C–D stretches of nitroethylene, deuterated, with 3 quanta

In nitroethylene (SMILES C=C[N+](=O)[O-]), with the dihedral O–N–C–C near 0°, take 2 C–D bonds that share their C atom (with D in place of H), namely those of the CD₂ group, and no other motion. With Δrᵢ a bond's extension and Morse parameters a = (1.9, 1.89) Å⁻¹, let xᵢ = aᵢΔrᵢ ∈ ℝ, pᵢ = −i∂/∂xᵢ and yᵢ = 1 − exp(−xᵢ). Masses, angles and B3LYP/def2-SVP force constants, rounded, give in cm⁻¹

H = 35.3p₁² + 34.9p₂² − 4.97p₁p₂ + 39800y₁² + 40300y₂² − 110y₁y₂.

With eigenvalues E₀ ≤ E₁ ≤ … counted by multiplicity, enclose the cluster E₆ to E₉, in which the bonds share 3 quanta. All claims are about this model, not about experiment.

Bounds, including derived ones and the highest Ritz value, are rounded outwards (lower ones down, upper ones up), and the fraction paid for each cross term is rounded up. Percentages come from the printed numbers.

Uncoupled, the Morse levels are 2370.603(v + ½) − 35.3(v + ½)² for bond 1 and 2371.894(v + ½) − 34.9(v + ½)² for bond 2. In products of those states the cluster's diagonal energies are 9041.7 for |30⟩; 9184.8 for |21⟩; 9187.7 for |12⟩; 9050.4 for |03⟩. Moving one quantum gives elements such as ⟨30|H|21⟩ = −135.0, ⟨21|H|12⟩ = −156.1 and ⟨12|H|03⟩ = −135.1; for harmonic bonds 1 and 2 with a single quantum it would be −2.485·33.78 − 55/33.78 = −85.6, where 33.78 is the geometric mean of √(39800/35.3) and √(40300/34.9). The eigenvalues of this block are the usual local-mode estimate, and are not bounds.

To count levels, pay for each cross term out of its two squares (2|ab| ≤ a² + b²). That leaves 0.929 of the pᵢ² terms and 0.998 of the yᵢ² terms, so H is at least a sum of Morse oscillators with levels 2282.612(v + ½) − 32.7937(v + ½)² for bond 1 and 2283.854(v + ½) − 32.4221(v + ½)² for bond 2. It gives E₆ ≥ 8721.2, which is 172 too low. But it has just 10 states with at most 3 quanta, and the lowest of the others, |40⟩, proves E₁₀ ≥ 10741.5.

That is 1347 above the highest Ritz value in those 10 products, 9394.25, so Temple's inequality, with that Ritz vector's variance, gives E₉ ≥ 9369.91. For the other levels it would divide by spacings inside the cluster. Lehmann's method needs only the outer gap: if (H − λ)(H − 10741.5) is negative on a j-dimensional space, then E_(10−j) > λ. The table gives the distance between Lehmann's and Ritz's bounds before rounding (but with their floating-point margins), for three levels and for the widest in the cluster, which is also given relative to the cluster's spread of 494.

quanta in the basis | functions | E₀ | E₆ | E₉ | widest | widest/spread | time
≤ 3 | 10 | 0.0022 | 17 | 24 | 24 | 4.9% | 20 ms
≤ 5 | 21 | 2.1×10⁻⁵ | 2.9 | 0.74 | 2.9 | 0.59% | 20 ms
≤ 7 | 36 | 4.1×10⁻⁷ | 0.012 | 0.021 | 0.025 | 0.0051% | 30 ms
≤ 9 | 55 | 1.7×10⁻⁷ | 0.00057 | 0.00041 | 0.00057 | 0.00012% | 30 ms

The best enclosures are 2352.27183 ≤ E₀ ≤ 2352.27184 and the following. The last column is the Ritz state's weight on products with all quanta in one bond, uncertified.

level | enclosure | block's eigenvalue | which is | weight
E₆ | [8892.89391, 8892.89450] | 8898.63 | too high | 0.47
E₇ | [8990.88625, 8990.88679] | 8996.68 | too high | 0.87
E₈ | [9171.57008, 9171.57063] | 9177.49 | too high | 0.53
E₉ | [9386.60436, 9386.60479] | 9391.93 | too high | 0.13

The same calculation encloses the lower clusters. The lowest 2 levels of a cluster span [163.75, 163.76] with 1 quantum, [132.49, 132.50] with 2 and [97.991, 97.993] with 3. So for these C–D bonds the span provably shrinks from 1 to 3 quanta.

Gaps and ratios use the printed bounds unless stated. Intermediate decimals and uncertified values are each rounded from full precision.